Uncertainty principles compared for a Coulomb potential with a 1/r³ core in three dimensions

(a) A particle in three dimensions has H = −∇² + V with V = 1/r³ − 8/r (ħ²/2m = 1). E₀ is its lowest energy with angular momentum ℓ = 3. Find which inequalities for the kinetic energy T bound E₀, and how well.
(b) As in (a), with V = 1/r³ − 12/r.
(c) As in (a), with V = 1/r³ − 20/r.

Bounds are rounded outwards (lower ones down, upper ones up). Gaps and percentages come from the rounded numbers as printed.

(a) Writing ψ = r³Yf(r), with Y a spherical harmonic, makes f a radial function in 9 dimensions, with ∇²f = f″ + 8f′/r and weight r⁸.

The radial field r^q has divergence (q + 8)r^(q − 1), so Cauchy–Schwarz gives 4T⟨r^(2q)⟩ ≥ (q + 8)²⟨r^(q − 1)⟩². The power means ⟨r^k⟩^(1/k) grow with k.

Hardy, q = −1. T ≥ (49/4)⟨1/r²⟩, so H ≥ U = −8/r + 49/(4r²) + 1/r³, and
  r³(U + 461/361) = 461r³/361 − 8r² + 49r/4 + 1 = (r − 19/6)²(461r/361 + 5/57) + 13/108 ≥ 0
gives E₀ ≥ −461/361 > −1.27701.

Coulomb, q = 0. With s = 1/⟨1/r⟩, T ≥ 16/s², while ⟨1/r⟩ = 1/s and ⟨1/r³⟩ ≥ 1/s³. So ⟨H⟩ ≥ F = −8/s + 16/s² + 1/s³, and
  s³(F + 2368/2401) = 2368s³/2401 − 8s² + 16s + 1 = (s − 49/12)²(2368s/2401 + 8/147) + 5/54 ≥ 0
gives E₀ ≥ −2368/2401 > −0.98626.

Heisenberg, q = 1. With s = √⟨r²⟩, T ≥ 81/(4s²). But ⟨1/r⟩ ≥ 1/s points the wrong way for −8/r, so the minimum of −8/s + 81/(4s²) + 1/s³, about −0.7826, is not shown to be a bound. Numerically it lies above E₀.

Upper bound. The mean energy of any trial state is at least E₀. Take f = φ = r^(1/6) e^(−r), so that f′/φ = 1/(6r) − 1. Averaging over the normalized φ², ⟨rⁿ⁺¹⟩/⟨rⁿ⟩ = (3n + 28)/6, so ⟨1/r³⟩ = 108/5225, ⟨1/r²⟩ = 18/275 and ⟨1/r⟩ = 6/25. Then
  kinetic = ⟨1 − 1/(3r) + 1/(36r²)⟩ = 1 − 2/25 + 1/550 = 507/550
  potential = ⟨−8/r + 1/r³⟩ = −48/25 + 108/5225 = −9924/5225
and E₀ ≤ 507/550 − 9924/5225 = −2043/2090 < −0.97751.

So −0.98626 ≤ E₀ ≤ −0.97751, a gap of 0.90% of the binding energy. Numerically (uncertified) E₀ ≈ −0.977576. On the same scale the lower bounds −1.27701 and −0.98626 miss it by 31% and 0.89%, and the upper by 0.0068%.

(b) Hardy, q = −1. T ≥ (49/4)⟨1/r²⟩, so H ≥ U = −12/r + 49/(4r²) + 1/r³, and
  r³(U + 17/6) = 17r³/6 − 12r² + 49r/4 + 1 = (17/6)r(r − 13/6)² + (5/18)(r − 227/120)² + 311/51840 ≥ 0
gives E₀ ≥ −17/6 > −2.83334.

Coulomb, q = 0. With s = 1/⟨1/r⟩, T ≥ 16/s², while ⟨1/r⟩ = 1/s and ⟨1/r³⟩ ≥ 1/s³. So ⟨H⟩ ≥ F = −12/s + 16/s² + 1/s³, and
  s³(F + 800/363) = 800s³/363 − 12s² + 16s + 1 = (s − 11/4)²(800s/363 + 4/33) + 1/12 ≥ 0
gives E₀ ≥ −800/363 > −2.20386.

Heisenberg, q = 1. With s = √⟨r²⟩, T ≥ 81/(4s²). But ⟨1/r⟩ ≥ 1/s points the wrong way for −12/r, so the minimum of −12/s + 81/(4s²) + 1/s³, about −1.753, is not shown to be a bound. Numerically it lies above E₀.

Upper bound. Take f = φ = r^(1/6) e^(−3r/2), so that f′/φ = 1/(6r) − 3/2. Averaging over the normalized φ², ⟨rⁿ⁺¹⟩/⟨rⁿ⟩ = (3n + 28)/9, so ⟨1/r³⟩ = 729/10450, ⟨1/r²⟩ = 81/550 and ⟨1/r⟩ = 9/25. Then
  kinetic = ⟨9/4 − 1/(2r) + 1/(36r²)⟩ = 9/4 − 9/50 + 9/2200 = 4563/2200
  potential = ⟨−12/r + 1/r³⟩ = −108/25 + 729/10450 = −8883/2090
and E₀ ≤ 4563/2200 − 8883/2090 < −2.17614.

So −2.20386 ≤ E₀ ≤ −2.17614, a gap of 1.3% of the binding energy. Numerically (uncertified) E₀ ≈ −2.176380. On the same scale the lower bounds −2.83334 and −2.20386 miss it by 30% and 1.3%, and the upper by 0.011%.

(c) Hardy, q = −1. T ≥ (49/4)⟨1/r²⟩, so H ≥ U = −20/r + 49/(4r²) + 1/r³, and
  r³(U + 493/64) = 493r³/64 − 20r² + 49r/4 + 1 = (r − 4/3)²(493r/64 + 13/24) + 1/27 ≥ 0
gives E₀ ≥ −493/64 > −7.7032.

Coulomb, q = 0. With s = 1/⟨1/r⟩, T ≥ 16/s², while ⟨1/r⟩ = 1/s and ⟨1/r³⟩ ≥ 1/s³. So ⟨H⟩ ≥ F = −20/s + 16/s² + 1/s³, and
  s³(F + 152/25) = 152s³/25 − 20s² + 16s + 1 = (s − 5/3)²(152s/25 + 4/15) + 7/27 ≥ 0
gives E₀ ≥ −152/25 = −6.08.

Heisenberg, q = 1. With s = √⟨r²⟩, T ≥ 81/(4s²). But ⟨1/r⟩ ≥ 1/s points the wrong way for −20/r, so the minimum of −20/s + 81/(4s²) + 1/s³, about −4.824, is not shown to be a bound. Numerically it lies above E₀.

Upper bound. Take f = φ = √r·e^(−13r/5), so that f′/φ = 1/(2r) − 13/5. Averaging over the normalized φ², ⟨rⁿ⁺¹⟩/⟨rⁿ⟩ = 5(n + 10)/26, so ⟨1/r³⟩ = 2197/7875, ⟨1/r²⟩ = 169/450 and ⟨1/r⟩ = 26/45. Then
  kinetic = ⟨169/25 − 13/(5r) + 1/(4r²)⟩ = 169/25 − 338/225 + 169/1800 = 3211/600
  potential = ⟨−20/r + 1/r³⟩ = −104/9 + 2197/7875 = −9867/875
and E₀ ≤ 3211/600 − 9867/875 < −5.9249.

So −6.0800 ≤ E₀ ≤ −5.9249, a gap of 2.6% of the binding energy. Numerically (uncertified) E₀ ≈ −5.92625. On the same scale the lower bounds −7.7032 and −6.0800 miss it by 30% and 2.6%, and the upper by 0.023%.